H₄³⁺ as a trapezoid: a two-sided bound from Temple's inequality, with the next level bounded by Sturmians

An electron moves around these fixed nuclei, with positions (x, y, z) in bohr:
  1: charge 1 at (−0.87, 1, 0)
  2: charge 1 at (−0.87, −1, 0)
  3: charge 1 at (0.87, 2, 0)
  4: charge 1 at (0.87, −2, 0)
E is the ground-state energy. In atomic units, without the constant repulsion between the nuclei, H = −∇²/2 + V, where V is the sum over the nuclei of −(charge)/(distance from the nucleus). Write Δ for ∇².
A variational calculation with many Gaussians gives E ≈ −1.9247 (computed). It guides the search, but the proof does not rely on it. The task is to bound E from both sides, without a basis set. Proved bounds are rounded outwards at each step, and the window comes from the printed bounds.

Let E₁ be the next level among states that are even in y and z, as the lowest one is. On these states (H − E)(H − E₁) ≥ 0, as no level lies between. For a trial state with mean ⟨H⟩ < E₁ and variance σ² = ⟨H²⟩ − ⟨H⟩², that gives
  ⟨H⟩ − σ²/(E₁ − ⟨H⟩) ≤ E ≤ ⟨H⟩ (Temple's inequality).
E₁ may be replaced by a proved lower bound that is still above ⟨H⟩, but not by a variational estimate, which is too high. So first bound E₁ from below.

Let T = (k² − ∇²)/2. By the Birman–Schwinger principle, H has as many levels below −k²/2 as −kT⁻¹V has eigenvalues above k. For one nucleus of charge Z, that operator's eigenvalues are Z/n, and its eigenfunctions are the Sturmians of shell n, which are hydrogen-like orbitals that all have the exponent k. Keep the shells n ≤ N on each nucleus, and raise its other eigenvalues to Z/(N + 1). In the inner product ⟨f|T|g⟩, that gives
  −kT⁻¹V ≤ C + F,
where the number C is the sum of Z/(N + 1) over the nuclei, and F is the sum of Z(1/n − 1/(N + 1)) times the projection on each shell that is kept. F has finite rank, so its eigenvalues are those of a small matrix of the Sturmians' overlaps. These are polynomials times exponentials, such as (1 + kR) exp(−kR) for two 1s Sturmians a distance R apart. If C plus F's second largest eigenvalue on these states is at most k, then E₁ ≥ −k²/2. Each step tries one more shell on each group of nuclei, up to N = 3, and keeps the best if it gains enough. Here are the smallest such k, rounded up, as shells are added, where N is listed for the groups of nuclei {1, 2} and {3, 4}:
  N | size of the matrix | C | k | F's two largest eigenvalues | −k²/2, rounded down
  1, 1 | 2 | 2.000 | 2.49 | 0.534, 0.487 | −3.11
  2, 1 | 5 | 1.667 | 2.18 | 0.736, 0.510 | −2.38 (kept)
  1, 2 | 5 | 1.667 | 2.21 | 0.680, 0.537 | −2.45
  3, 1 | 11 | 1.500 | 2.06 | 0.881, 0.557 | −2.13
  2, 2 | 8 | 1.333 | 1.99 | 0.820, 0.651 | −1.99 (kept)
  3, 2 | 14 | 1.167 | 1.88 | 0.982, 0.708 | −1.77 (kept)
  2, 3 | 14 | 1.167 | 1.89 | 0.930, 0.719 | −1.79
  3, 3 | 20 | 1.000 | 1.79 | 1.108, 0.782 | −1.61 (kept)
At k = 1.79, the condition was verified in interval arithmetic, which proves E₁ ≥ −1.61.

Terms that are alike share a coefficient, and are written as sums:
  Σ is over all the nuclei
  Σ_A is over nuclei 1 and 2
  Σ_B is over nuclei 3 and 4
  Σ_K is over the pair (1, 2), 2.0 apart
  Σ_L is over the pairs (1, 3) and (2, 4), 2.0 apart
  Σ_M is over the pair (3, 4), 4.0 apart
Inside a sum, a is the electron's distance from the first nucleus and b from the second. So |∇a| = 1 and Δa = 2/a, and c = ∇a·∇b is the cosine of the angle between the directions to the two nuclei. Also r² = x² + y² + z².

Now take ψ = P, with P a combination of Slater-like functions, so that Hψ = VP − ΔP/2. The variance is the mean square of Hψ/ψ − ⟨H⟩, the deviation of the local energy. The tables of regions show where that is large, but do not steer the search. Each round scans a fixed list of functions, with exponents and constants sized from the variational calculation, skipping any that are nearly combinations of those in use. Of the candidates that do not raise ⟨H⟩ too far, it keeps the one that gives the least σ². The others shown are sampled afterwards, favouring a low σ² or ⟨H⟩ but leaving out near-ties with the one kept. These rounds are only computed, and the last state is then treated rigorously.

Using the computed E, draw an exponent at random near 0.9√(−2E), and round it. Start with equal orbitals on all the nuclei, P = Σ(exp(−1.8a)).
Then ⟨H⟩ ≈ −1.688 and σ² ≈ 1.4. Temple's correction is about 1.4/0.078 ≈ 18.

Round 1. The variance comes from these regions:
  region | probability | share of σ² | mean deviation there
  within 0.5 of nucleus 1 or 2 | 12% | 37% | 1.1
  within 0.5 of nucleus 3 or 4 | 11% | 48% | 1.6
  in between | 75% | 15% | −0.4
  over 2 from every nucleus | 2% | under 0.5% | −0.5
Some of the candidates have these Laplacians:
  f = Σ_B(exp(−1.8a)/(3 + a)), Δf = Σ_B((−3.6/(a(3 + a)) + 3.24/(3 + a) − 2/(a(3 + a)²) + 3.6/(3 + a)² + 2/(3 + a)³) exp(−1.8a)).
  f = Σ_L(exp(−0.9a − 0.9b)), Δf = Σ_L((−1.8/a − 1.8/b + 1.62(1 + c)) exp(−0.9a − 0.9b)).
  f = Σ_L((a + b) exp(−0.9a − 0.9b)), Δf = Σ_L((2/a − 1.8(a + b)/a + 2/b − 1.8(a + b)/b − 3.6(1 + c) + 1.62(1 + c)(a + b)) exp(−0.9a − 0.9b)).
  f = Σ_K((a² − b²) exp(−3a) + (b² − a²) exp(−3b)), Δf = Σ_K((−18a + 6b²/a + 9a² − 9b² + 12bc) exp(−3a) + (6a²/b − 18b − 9a² + 12ac + 9b²) exp(−3b)).
  f = Σ_K((a + b) exp(−0.9a − 0.9b)), Δf = Σ_K((2/a − 1.8(a + b)/a + 2/b − 1.8(a + b)/b − 3.6(1 + c) + 1.62(1 + c)(a + b)) exp(−0.9a − 0.9b)).
  f = Σ_M((a + b) exp(−0.9a − 0.9b)), Δf = Σ_M((2/a − 1.8(a + b)/a + 2/b − 1.8(a + b)/b − 3.6(1 + c) + 1.62(1 + c)(a + b)) exp(−0.9a − 0.9b)).
With the coefficients that minimize σ² for each of the 90 candidates, the results include:
  function | its coefficient | ⟨H⟩ | σ²
  Σ_B(exp(−1.8a)/(3 + a)) | −1.7 | −1.772 | 1.10
  Σ_L(exp(−0.9a − 0.9b)) | 16 | −1.801 | 0.164
  Σ_L((a + b) exp(−0.9a − 0.9b)) | 2.9 | −1.852 | 0.0570
  Σ_K((a² − b²) exp(−3a) + (b² − a²) exp(−3b)) | 0.092 | −1.707 | 1.01
  Σ_K((a + b) exp(−0.9a − 0.9b)) | 4.8 | −1.885 | 0.0782
  Σ_M((a + b) exp(−0.9a − 0.9b)) | 13 | −1.720 | 0.121
Keep Σ_L((a + b) exp(−0.9a − 0.9b)). Rounded, P = Σ(exp(−1.8a)) + 3 Σ_L((a + b) exp(−0.9a − 0.9b)).
Then ⟨H⟩ ≈ −1.852 and σ² ≈ 0.057. Temple's correction is about 0.057/0.24 ≈ 0.24.

Round 2. The variance comes from these regions:
  region | probability | share of σ² | mean deviation there
  within 0.5 of nucleus 1 or 2 | 5% | 11% | −0.32
  within 0.5 of nucleus 3 or 4 | 4% | 5% | 0.14
  in between | 83% | 78% | within ±0.005
  over 2 from every nucleus | 8% | 6% | 0.15
Some of the candidates have these Laplacians:
  f = Σ_L((b − a) exp(−1.8b)), Δf = Σ_L((−2/a + 2/b − 7.2 + 3.6a/b − 3.24a + 3.24b + 3.6c) exp(−1.8b)).
  f = Σ_K(exp(−0.9a − 0.9b)), Δf = Σ_K((−1.8/a − 1.8/b + 1.62(1 + c)) exp(−0.9a − 0.9b)).
  f = Σ_B(a² exp(−1.8a)), Δf = Σ_B((6 − 10.8a + 3.24a²) exp(−1.8a)).
With the coefficients that minimize σ² for each of the 89 candidates, the results include:
  function | its coefficient | ⟨H⟩ | σ²
  Σ_L((b − a) exp(−1.8b)) | 0.11 | −1.860 | 0.0527
  Σ_K(exp(−0.9a − 0.9b)) | 7.3 | −1.907 | 0.0266
  Σ_K((a + b) exp(−0.9a − 0.9b)) | 2.1 | −1.897 | 0.0398
  Σ_B(a² exp(−1.8a)) | −0.17 | −1.856 | 0.0560
  Σ_L(exp(−0.9a − 0.9b)) | 1.9 | −1.853 | 0.0531
Keep Σ_K(exp(−0.9a − 0.9b)). Rounded, P = Σ(exp(−1.8a)) + 2.7 Σ_L((a + b) exp(−0.9a − 0.9b)) + 7 Σ_K(exp(−0.9a − 0.9b)).
Then ⟨H⟩ ≈ −1.906 and σ² ≈ 0.027. Temple's correction is about 0.027/0.30 ≈ 0.090.

Round 3. The variance comes from these regions:
  region | probability | share of σ² | mean deviation there
  within 0.5 of nucleus 1 or 2 | 8% | 14% | −0.15
  within 0.5 of nucleus 3 or 4 | 3% | 8% | 0.13
  in between | 83% | 70% | within ±0.005
  over 2 from every nucleus | 6% | 8% | 0.12
Some of the candidates have these Laplacians:
  f = Σ_L(ab exp(−3a − 3b)), Δf = Σ_L((2a/b + 2b/a − 6a(2 + c) − 6b(2 + c) + 2c + 18ab(1 + c)) exp(−3a − 3b)).
  f = Σ_A(a exp(−3a)), Δf = Σ_A((2/a − 12 + 9a) exp(−3a)).
  f = Σ_L(exp(−1.44a − 0.36b)), Δf = Σ_L((−2.88/a − 0.72/b + 0.1296(17 + 8c)) exp(−1.44a − 0.36b)).
  f = x exp(−1.8√(5 + r²))/(5 + r²), Δf = (−9x/((5 + r²)√(5 + r²)) − 10x/(5 + r²)² + 3.24r²x/(5 + r²)² + 9r²x/((5 + r²)²√(5 + r²)) + 8r²x/(5 + r²)³) exp(−1.8√(5 + r²)).
With the coefficients that minimize σ² for each of the 88 candidates, the results include:
  function | its coefficient | ⟨H⟩ | σ²
  Σ_L(exp(−0.9a − 0.9b)) | 4.3 | −1.9125 | 0.0169
  Σ_L(ab exp(−3a − 3b)) | 53 | −1.9088 | 0.0212
  Σ_A(a exp(−3a)) | no gain (meaning under about 1%)
  Σ_L(exp(−1.44a − 0.36b)) | 2.6 | −1.9155 | 0.0160
  x exp(−1.8√(5 + r²))/(5 + r²) | 50 | −1.9080 | 0.0253
Keep Σ_L(exp(−1.44a − 0.36b)). Rounded, P = Σ(exp(−1.8a)) + 3.3 Σ_L((a + b) exp(−0.9a − 0.9b)) + 10 Σ_K(exp(−0.9a − 0.9b)) + 2.6 Σ_L(exp(−1.44a − 0.36b)).
Then ⟨H⟩ ≈ −1.915 and σ² ≈ 0.016. Temple's correction is about 0.016/0.31 ≈ 0.052.

Round 4. The variance comes from these regions:
  region | probability | share of σ² | mean deviation there
  within 0.5 of nucleus 1 or 2 | 9% | 11% | 0.04
  within 0.5 of nucleus 3 or 4 | 2% | 7% | −0.13
  in between | 84% | 73% | −0.01
  over 2 from every nucleus | 5% | 9% | 0.09
Some of the candidates have these Laplacians:
  f = Σ_K(exp(−0.9a − 0.9b)/(a + b)), Δf = Σ_K((−1.8/(a(a + b)) − 1.8/(b(a + b)) + 1.62(1 + c)/(a + b) − 2/(a(a + b)²) − 2/(b(a + b)²) + 3.6(1 + c)/(a + b)² + 4(1 + c)/(a + b)³) exp(−0.9a − 0.9b)).
  f = Σ_M((a² − b²) exp(−3a) + (b² − a²) exp(−3b)), Δf = Σ_M((−18a + 6b²/a + 9a² − 9b² + 12bc) exp(−3a) + (6a²/b − 18b − 9a² + 12ac + 9b²) exp(−3b)).
  f = x exp(−3√(5 + r²)), Δf = (9r²x/(5 + r²) + 3r²x/((5 + r²)√(5 + r²)) − 15x/√(5 + r²)) exp(−3√(5 + r²)).
  f = Σ_L(exp(−0.36a − 1.44b)), Δf = Σ_L((−0.72/a − 2.88/b + 0.1296(17 + 8c)) exp(−0.36a − 1.44b)).
  f = Σ_L(exp(−0.9a − 1.8b)), Δf = Σ_L((−1.8/a − 3.6/b + 4.05 + 3.24c) exp(−0.9a − 1.8b)).
  f = exp(−1.8√(2 + r²)), Δf = (3.24r²/(2 + r²) + 1.8r²/((2 + r²)√(2 + r²)) − 5.4/√(2 + r²)) exp(−1.8√(2 + r²)).
  f = Σ_K(exp(−0.9a − 1.8b) + exp(−1.8a − 0.9b)), Δf = Σ_K((−1.8/a − 3.6/b + 4.05 + 3.24c) exp(−0.9a − 1.8b) + (−3.6/a − 1.8/b + 4.05 + 3.24c) exp(−1.8a − 0.9b)).
With the coefficients that minimize σ² for each of the 87 candidates, the results include:
  function | its coefficient | ⟨H⟩ | σ²
  Σ_K(exp(−0.9a − 0.9b)/(a + b)) | −13 | −1.9184 | 0.00929
  Σ_M((a² − b²) exp(−3a) + (b² − a²) exp(−3b)) | −0.033 | −1.9166 | 0.0145
  x exp(−3√(5 + r²)) | 100 | −1.9162 | 0.0158
  Σ_L(exp(−0.36a − 1.44b)) | 10 | −1.9165 | 0.0120
  Σ_L(exp(−0.9a − 1.8b)) | 6.8 | −1.9175 | 0.0112
  exp(−1.8√(2 + r²)) | 7.9 | −1.9207 | 0.00988
  Σ_K(exp(−0.9a − 1.8b) + exp(−1.8a − 0.9b)) | −5.6 | −1.9185 | 0.00882
Keep Σ_K(exp(−0.9a − 1.8b) + exp(−1.8a − 0.9b)). Rounded, P = Σ(exp(−1.8a)) + 2 Σ_L((a + b) exp(−0.9a − 0.9b)) + 15 Σ_K(exp(−0.9a − 0.9b)) + 3.8 Σ_L(exp(−1.44a − 0.36b)) − 6 Σ_K(exp(−0.9a − 1.8b) + exp(−1.8a − 0.9b)).
Then ⟨H⟩ ≈ −1.918 and σ² ≈ 0.0091. Temple's correction is about 0.0091/0.31 ≈ 0.029.

Round 5. The variance comes from these regions:
  region | probability | share of σ² | mean deviation there
  within 0.5 of nucleus 1 or 2 | 10% | 9% | 0.02
  within 0.5 of nucleus 3 or 4 | 1% | 8% | −0.07
  in between | 84% | 76% | within ±0.005
  over 2 from every nucleus | 5% | 7% | 0.03
Some of the candidates have these Laplacians:
  f = Σ_M(exp(−0.9a − 0.9b)), Δf = Σ_M((−1.8/a − 1.8/b + 1.62(1 + c)) exp(−0.9a − 0.9b)).
  f = Σ_L(exp(−1.8b)/(3 + a)), Δf = Σ_L((−3.6/(b(3 + a)) + 3.24/(3 + a) − 2/(a(3 + a)²) + 3.6c/(3 + a)² + 2/(3 + a)³) exp(−1.8b)).
  f = Σ_L(a exp(−1.8b)), Δf = Σ_L((2/a − 3.6a/b + 3.24a − 3.6c) exp(−1.8b)).
  f = Σ_L(b² exp(−1.8a)), Δf = Σ_L((6 − 3.6b²/a + 3.24b² − 7.2bc) exp(−1.8a)).
With the coefficients that minimize σ² for each of the 86 candidates, the results include:
  function | its coefficient | ⟨H⟩ | σ²
  Σ_M(exp(−0.9a − 0.9b)) | 15 | −1.9223 | 0.00522
  Σ_L(exp(−1.8b)/(3 + a)) | 6.7 | −1.9191 | 0.00808
  Σ_L(a exp(−1.8b)) | −0.21 | −1.9187 | 0.00739
  Σ_M((a + b) exp(−0.9a − 0.9b)) | 2.7 | −1.9212 | 0.00667
  Σ_L(b² exp(−1.8a)) | no gain
Keep Σ_M(exp(−0.9a − 0.9b)). Rounded, P = Σ(exp(−1.8a)) + 1.8 Σ_L((a + b) exp(−0.9a − 0.9b)) + 17 Σ_K(exp(−0.9a − 0.9b)) + 4.5 Σ_L(exp(−1.44a − 0.36b)) − 6 Σ_K(exp(−0.9a − 1.8b) + exp(−1.8a − 0.9b)) + 15 Σ_M(exp(−0.9a − 0.9b)).
Then ⟨H⟩ ≈ −1.922 and σ² ≈ 0.0053. Temple's correction is about 0.0053/0.31 ≈ 0.017.

Round 6. The variance comes from these regions:
  region | probability | share of σ² | mean deviation there
  within 0.5 of nucleus 1 or 2 | 9% | 9% | 0.02
  within 0.5 of nucleus 3 or 4 | 2% | 8% | −0.08
  in between | 84% | 74% | within ±0.005
  over 2 from every nucleus | 5% | 9% | 0.05
Some of the candidates have these Laplacians:
  f = exp(−3√(5 + r²)), Δf = (9r²/(5 + r²) + 3r²/((5 + r²)√(5 + r²)) − 9/√(5 + r²)) exp(−3√(5 + r²)).
  f = x² exp(−3√(2 + r²)), Δf = (2 + 9r²x²/(2 + r²) + 3r²x²/((2 + r²)√(2 + r²)) − 21x²/√(2 + r²)) exp(−3√(2 + r²)).
  f = x² exp(−1.8√(5 + r²))/(5 + r²), Δf = (2/(5 + r²) − 12.6x²/((5 + r²)√(5 + r²)) − 14x²/(5 + r²)² + 3.24r²x²/(5 + r²)² + 9r²x²/((5 + r²)²√(5 + r²)) + 8r²x²/(5 + r²)³) exp(−1.8√(5 + r²)).
  f = Σ_L(ab exp(−1.5a − 1.5b)), Δf = Σ_L((2a/b + 2b/a − 6a − 6b + 2c + 4.5ab − 3ac − 3bc + 4.5abc) exp(−1.5a − 1.5b)).
  f = Σ_B(a exp(−3a)), Δf = Σ_B((2/a − 12 + 9a) exp(−3a)).
With the coefficients that minimize σ² for each of the 85 candidates, the results include:
  function | its coefficient | ⟨H⟩ | σ²
  exp(−3√(5 + r²)) | 230 | −1.9232 | 0.00409
  x² exp(−3√(2 + r²)) | −29 | −1.9232 | 0.00366
  x² exp(−1.8√(5 + r²))/(5 + r²) | −88 | −1.9239 | 0.00268
  Σ_L(ab exp(−1.5a − 1.5b)) | 2.8 | −1.9228 | 0.00447
  Σ_B(a exp(−3a)) | 0.14 | −1.9224 | 0.00511
Keep x² exp(−1.8√(5 + r²))/(5 + r²). Rounded, P = Σ(exp(−1.8a)) + 1.6 Σ_L((a + b) exp(−0.9a − 0.9b)) + 20 Σ_K(exp(−0.9a − 0.9b)) + 5 Σ_L(exp(−1.44a − 0.36b)) − 7.1 Σ_K(exp(−0.9a − 1.8b) + exp(−1.8a − 0.9b)) + 23 Σ_M(exp(−0.9a − 0.9b)) − 90x² exp(−1.8√(5 + r²))/(5 + r²).
Then ⟨H⟩ ≈ −1.9240 and σ² ≈ 0.0028. Temple's correction is about 0.0028/0.31 ≈ 0.0090.

Round 7. The variance comes from these regions:
  region | probability | share of σ² | mean deviation there
  within 0.5 of nucleus 1 or 2 | 9% | 18% | 0.02
  within 0.5 of nucleus 3 or 4 | 2% | 14% | −0.07
  in between | 84% | 60% | −0.001
  over 2 from every nucleus | 5% | 8% | 0.01
Some of the candidates have these Laplacians:
  f = Σ_B(a² exp(−6a)), Δf = Σ_B((6 − 36a + 36a²) exp(−6a)).
  f = Σ_A(exp(−1.8a)/(1 + a)), Δf = Σ_A((−3.6/(a(1 + a)) + 3.24/(1 + a) − 2/(a(1 + a)²) + 3.6/(1 + a)² + 2/(1 + a)³) exp(−1.8a)).
With the coefficients that minimize σ² for each of the 84 candidates, the results include:
  function | its coefficient | ⟨H⟩ | σ²
  Σ_B(a² exp(−1.8a)) | −0.28 | −1.9242 | 0.00222
  Σ_L(a exp(−1.8b)) | −0.19 | −1.9242 | 0.00197
  x exp(−1.8√(5 + r²))/(5 + r²) | no gain
  Σ_B(a² exp(−6a)) | 0.87 | −1.9240 | 0.00258
  Σ_A(exp(−1.8a)/(1 + a)) | no gain
Keep Σ_L(a exp(−1.8b)). Rounded, P = Σ(exp(−1.8a)) + 1.1 Σ_L((a + b) exp(−0.9a − 0.9b)) + 13 Σ_K(exp(−0.9a − 0.9b)) + 2.3 Σ_L(exp(−1.44a − 0.36b)) − 5 Σ_K(exp(−0.9a − 1.8b) + exp(−1.8a − 0.9b)) + 14 Σ_M(exp(−0.9a − 0.9b)) − 55x² exp(−1.8√(5 + r²))/(5 + r²) − 0.2 Σ_L(a exp(−1.8b)).
Then ⟨H⟩ ≈ −1.9242 and σ² ≈ 0.0020. Temple's correction is about 0.0020/0.31 ≈ 0.0065.
One more round still finds a gain, but only seven rounds were planned, so stop here.

For the last state kept, integration with interval arithmetic on boxes, with separate bounds at the nuclei and far away, gives −1.92440 ≤ ⟨H⟩ ≤ −1.92398 and σ² ≤ 0.00204. Temple's correction is at most 0.00204/0.313 ≤ 0.00652, which proves −1.93092 ≤ E ≤ −1.92398, a window of 0.0069.